Electron capture from Li²⁺ (n = 3) into N⁶⁺ (n = 6)

An electron in ℝ³ has H = −½Δ − 7/r_A − 3/r_B in atomic units, with A and B fixed R apart. In ξ = (r_A+r_B)/R and η = (r_B−r_A)/R, the level 6fσ of NLi⁹⁺ has axial angular momentum m = 0, 2 nodes in ξ and 3 nodes in η, and 7gσ has one more in η (the names are those of the united atom). How close do their energies E come for 12 ≤ R ≤ 19?

Bounds are rounded outwards (lower ones down, upper ones up). Percentages and the tables' bounds on the gap come from the printed numbers.

A's n = 6 parabolic state with n₁ = 2, n₂ = 3 has E ≈ −49/72 − 3/R − 27/(7R²) + 1566/(49R³), and B's n = 3 state with n₂ = 0 has E ≈ −1/2 − 7/R + 21/R² − 56/R³. To order 1/R these uncertified curves meet at 4/(13/72) = 22.2, and with all their terms at 15.2. Their combinations have 3 + 0 = 3 or 4 nodes in η.

With E = −2p²/R², 2r_Ar_B(H−E) is the sum of X = −∂(ξ²−1)∂ + p²(ξ²−1) − 10Rξ on ξ > 1 and Y = −∂(1−η²)∂ + p²(1−η²) − 4Rη on |η| < 1. Both levels use X's third eigenvalue α, with Y's fourth or fifth β. Those never coincide, so 6fσ and 7gσ can't cross. As α + β grows with p and vanishes at a level, the level is above a trial energy exactly when α + β > 0 there. On Laguerre and Legendre series, X and Y are diagonal plus a sum of squares. Dropping the squares beyond a cut gives exact floors under α and β, and zeroing the coefficients beyond it gives ceilings.
At R = 15.13 and p = 10.0865, 6fσ has α ≤ −76.14 and β ≤ 76.13, so α + β ≤ −0.01, and 7gσ has α ≥ −76.143 and β ≥ 76.153, so α + β ≥ 0.01. In Y, 101.7(1−η²) − 60.52η crests at η = −0.30 with the value 110.7, 34.6 above 6fσ's β ≈ 76.1, so the electron has to tunnel from B to A.

At 15.13, cuts at N Laguerre and L Legendre terms give:
N | L | 6fσ | 7gσ | apart by at least | time
4 | 10 | [−1.26, −0.88] | [−0.96, −0.82] | overlap | 10 ms
4 | 12 | [−0.939, −0.886] | [−0.903, −0.871] | overlap | 10 ms
5 | 14 | [−0.8967, −0.8888] | [−0.8891, −0.8872] | overlap | 10 ms
5 | 16 | [−0.88941, −0.88891] | [−0.88904, −0.88869] | overlap | 20 ms
6 | 18 | [−0.888992, −0.888985] | [−0.888773, −0.888766] | 0.000212 | 20 ms
6 | 20 | [−0.888987, −0.888985] | [−0.888768, −0.888767] | 0.000217 | 20 ms

From 12 to 19 the two trade places. The last column has each one's probability (uncertified) of being on B's side of the crest in Y's potential.
R | 6fσ | 7gσ | gap ≤ | on B
12 | [−0.973, −0.972] | [−0.946, −0.945] | 0.028 | >0.99, 0.01
15.1 | [−0.88958, −0.88957] | [−0.88927, −0.88926] | 0.00032 | 0.86, 0.14
15.12 | [−0.88918, −0.88917] | [−0.88895, −0.88894] | 0.00024 | 0.66, 0.34
15.13 | [−0.8889861, −0.8889860] | [−0.8887673, −0.8887672] | 0.000219 | 0.49, 0.51
15.14 | [−0.88882, −0.88881] | [−0.88858, −0.88857] | 0.00025 | 0.32, 0.68
15.17 | [−0.88835, −0.88834] | [−0.88797, −0.88796] | 0.00039 | 0.09, 0.91
19 | [−0.846, −0.845] | [−0.820, −0.819] | 0.027 | <0.01, >0.99

A table says nothing between its rows, but the product RE falls as R grows, by the virial theorem. So on a stretch [x, y] the gap is at least (y × 7gσ's floor at y − x × 6fσ's ceiling at x)/y. For instance,
on [18.42, 19], (18.42×0.85 − 19×0.82)/19 ≥ 0.00405;
on [17.94, 18.42], (17.94×0.855 − 18.42×0.829)/18.42 ≥ 0.00371;
on [17.53, 17.94], (17.53×0.859 − 17.94×0.836)/17.94 ≥ 0.00336;
on [15.1309, 15.1322], (15.1309×0.888969 − 15.1322×0.888728)/15.1322 ≥ 0.000164;
on [15.1296, 15.1309], (15.1296×0.888993 − 15.1309×0.888751)/15.1309 ≥ 0.000165;
on [15.1283, 15.1296], (15.1283×0.889016 − 15.1296×0.888775)/15.1296 ≥ 0.000164;
on [12.32, 12.68], (12.32×0.962 − 12.68×0.931)/12.68 ≥ 0.00368;
on [12, 12.32], (12×0.972 − 12.32×0.939)/12.32 ≥ 0.00775.
104 stretches prove a gap of at least 0.000150, 156 stretches (2.7 s) prove 0.000200, and 285 stretches (5.1 s) prove 0.000215. So the least gap is in [0.000215, 0.000219], which fixes it to 1.9%; its top end is 0.044% of Li²⁺'s n = 3 binding energy.

The slopes of the two series differ by 4/R² − 49.7/R³ + 264/R⁴ = 0.00819 at R = 15.1. With that, Landau–Zener theory (no bound) gives even odds of capture in one passage at the radial speed π(0.000219)²/(2 ln 2 × 0.00819) = 1.3×10⁻⁵.